Frustrating spins 2 and 7/2 on a ring of 5 with one edge capped

Sites 1, 2, 4 have spin s = 2; sites 3, 5, 6 have spin s = 7/2. H = Σ J Sᵢ·Sⱼ over 7 bonds:
J = 1 on 1–5, 1–6, 2–3, 2–6, 3–4, 4–5
J = x on 1–2
As x rises from 0, bound the first point x* at which the ground state's total spin changes.

Bounds are rounded outwards (lower ones down, upper ones up), and the intercepts and slopes of the states' lines are rounded up. Percentages come from the printed bounds.

Write H = A + xB. For x ≤ 0, Lieb–Mattis applies to the sublattices {1,2,4} and {3,5,6}, of spins 3×2 = 6 and 3×7/2 = 21/2, so S = 9/2. Let E be the lowest energy with S = 9/2, and F that of the other 16 sectors. Certified diagonalization (0.8 s) gives, at x = 0:
S | multiplets | energy ≥ | slope ⟨B⟩ ≤
1/2 | 208 | −34.205 | 2.968
3/2 | 395 | −37.490 | 3.239
5/2 | 540 | −40.749 | 3.428
7/2 | 631 | −44.069 | 3.484
9/2 | 665 | −47.407 | 3.736
11/2 | 645 | −43.619 | 3.758
13/2 | 581 | −39.150 | 3.783
15/2 | 490 | −34.005 | 3.809
The 9 sectors left out have energy ≥ −28.187.

Split B into solvable pieces:
  S₁·S₂ ≥ −2×(2 + 1) = −6
So B ≥ −6. By Weyl, F ≥ −44.069 − 6x while E's state at x = 0 gives E ≤ −47.406 + 3.736x, so x* ≥ 3.337/9.736 ≥ 0.342.

E and F are concave, so they lie above their chords and below their states' lines ⟨A⟩ + x⟨B⟩. The spin holds while one of E's lines is under F's chords, and has changed once one of F's lines is under E's chords. A coarse scan first finds the spin changed at x = 2, so start there.
x = 2: E ≥ −41.544 with line −42.739 + 0.598x, and F ≥ −41.764 (S = 11/2) with line −38.795 − 1.483x.
  −47.406 + 3.736x minus F's chord is −3.337 at 0 and 1.83 at 2, so x* ≥ 2×3.337/5.167 ≥ 1.29.
  −38.795 − 1.483x minus E's chord is 8.612 at 0 and −0.217 at 2, so x* ≤ 2×8.612/8.829 ≤ 1.96.
x = 1.5: E ≥ −42.37 with line −46.11 + 2.495x, and F ≥ −41.157 (S = 11/2) with line −39.688 − 0.978x.
  [0, 1.5] is safe: at worst, at 1.5, −42.367 < −41.157.
  −42.739 + 0.598x minus F's chord is −0.685 at 1.5 and 0.221 at 2, so x* ≥ 1.5 + 0.5×0.685/0.906 ≥ 1.878.
  −38.795 − 1.483x minus E's chord is 1.3505 at 1.5 and −0.217 at 2, so x* ≤ 1.5 + 0.5×1.3505/1.5675 ≤ 1.931.
x = 1.9: E ≥ −41.628 with line −43.659 + 1.07x, and F ≥ −41.621 (S = 11/2) with line −39.026 − 1.365x.
  [1.5, 1.9] is safe: at worst, at 1.9, −41.626 < −41.621.
  −43.659 + 1.07x minus F's chord is −0.005 at 1.9 and 0.245 at 2, so x* ≥ 1.9 + 0.1×0.005/0.25 ≥ 1.9020.
  −39.026 − 1.365x minus E's chord is 0.0085 at 1.9 and −0.212 at 2, so x* ≤ 1.9 + 0.1×0.0085/0.2205 ≤ 1.9039.

So 1.9020 ≤ x* ≤ 1.9039. The width is 0.10% of the lower end, and Weyl's bound reached 18% of that end. To first order in x, S = 7/2 would cross at (−44.069 + 47.407)/(3.736 − 3.484) ≈ 13.2. Classical spins start to cant near 1.31. Further diagonalization finds a ground state with S = 11/2 at x = 1.91, 2 and 3; S = 13/2 at x = 5; S = 15/2 at x = 10.